Spectral gap of a quantum graph with nine vertices and eleven wires

The wires are AB, BD, CF, FG, FI of length 1; AH, BC, BG, DE of length 2; AG, CD of length 4. The Hamiltonian is −d²/dx², with ψ continuous and outgoing slopes that add up to zero at each vertex, so λ₁ = 0. Bound the gap λ₂. How far does it rise when two vertices are merged?

Bounds are rounded outwards (lower ones down, upper ones up). Percentages and ratios come from the printed bounds.

Cutting AH, DE or FI disconnects the graph, so rearrangement compares it only with an interval of the same length 21 (Nicaise): λ₂ ≥ π²/441 ≥ 0.0223.

From above, take ψ linear on each wire, with A = −3, B = 0, C = 1, D = 3, E = 5, F = 0, G = −1, H = −5, I = 0.

wire | ℓ | ∫ψ′² | ∫ψ | ∫ψ²
AB | 1 | 9 | −3/2 | 3
AG | 4 | 1 | −8 | 52/3
AH | 2 | 2 | −8 | 98/3
BC | 2 | 1/2 | 1 | 2/3
BD | 1 | 9 | 3/2 | 3
BG | 2 | 1/2 | −1 | 2/3
CD | 4 | 1 | 8 | 52/3
CF | 1 | 1 | 1/2 | 1/3
DE | 2 | 2 | 8 | 98/3
FG | 1 | 1 | −1/2 | 1/3
FI | 1 | 0 | 0 | 0
all | 21 | 27 | 0 | 108

Its mean is zero, so λ₂ ≤ 27/108 = 1/4 ≤ 0.2500.

On all such functions, ∫ψ′² − 0.24∫ψ² has the diagonal (1.19, 2.52, 1.19, 1.19, 0.34, 2.76, 1.19, 0.34, 0.92) and the off-diagonals −1.04 for ℓ = 1, −0.58 for ℓ = 2 and −0.41 for ℓ = 4. Of its pivots 1.19, 1.61, 0.981, −0.108, 3.44, 2.29, 0.848, 0.037, 0.299, one is negative, so these functions' gap exceeds 0.24. The rest of a general ψ vanishes at the vertices, adds its energy without a cross term, and costs at least π²/16. By Cauchy–Schwarz, 1/λ₂ ≤ 1/0.24 + 16/π², so λ₂ ≥ 0.1727. Dividing the wires into equal elements, the same two arguments give:

length | nodes | lower | upper | width/upper | time
1 | 19 | 0.2107 | 0.2154 | 2.2% | 1 ms
1/2 | 40 | 0.2113 | 0.2126 | 0.61% | 2 ms
1/4 | 82 | 0.21152 | 0.21181 | 0.14% | 5 ms
1/8 | 166 | 0.211558 | 0.211630 | 0.034% | 20 ms

On a wire of length ℓ, a solution of energy k² is fixed by its end values, which allows an exact count. The number of levels below k² is Σ⌊kℓ/π⌋ plus the number of negative Gaussian pivots of the vertex matrix with diagonal Σ cot kℓ and off-diagonals −1/sin kℓ.

Here every kℓ is below π, so only the pivots count.

k | pivots, A to I | count
0.45996 | 2.50, 3.53, 2.06, −0.575, 3.51, 5.12, 1.63, 0.00011, 0.754 | 1
0.45997 | 2.50, 3.53, 2.06, −0.575, 3.51, 5.12, 1.63, −2.0×10⁻⁵, 0.753 | 2

The count alone gives 0.2115632 ≤ λ₂ ≤ 0.2115725, and its lower bound is 9.5 times the first one.

Merging is one constraint, so the new gap lies between λ₂ and λ₃. The same count gives λ₃ ≤ 0.2951, and is repeated for eight of the 36 pairs, starting where the trial ψ differs most.

merged | trial ψ at its vertices | new λ₂ ≥ | new λ₂ ≤ | change of midpoint
E with H | 5, −5 | 0.29509 | 0.29510 | +39%
E with G | 5, −1 | 0.23894 | 0.23895 | +13%
F with H | 0, −5 | 0.22739 | 0.22740 | +7.5%
G with H | −1, −5 | 0.22219 | 0.22220 | +5.0%
D with F | 3, 0 | 0.22403 | 0.22404 | +5.9%
C with G | 1, −1 | 0.23845 | 0.23846 | +13%
C with I | 1, 0 | 0.21574 | 0.21575 | +2.0%
F with I | 0, 0 | 0.21157 | 0.21158 | unresolved

Among these, the largest rise is 39%, for E with H.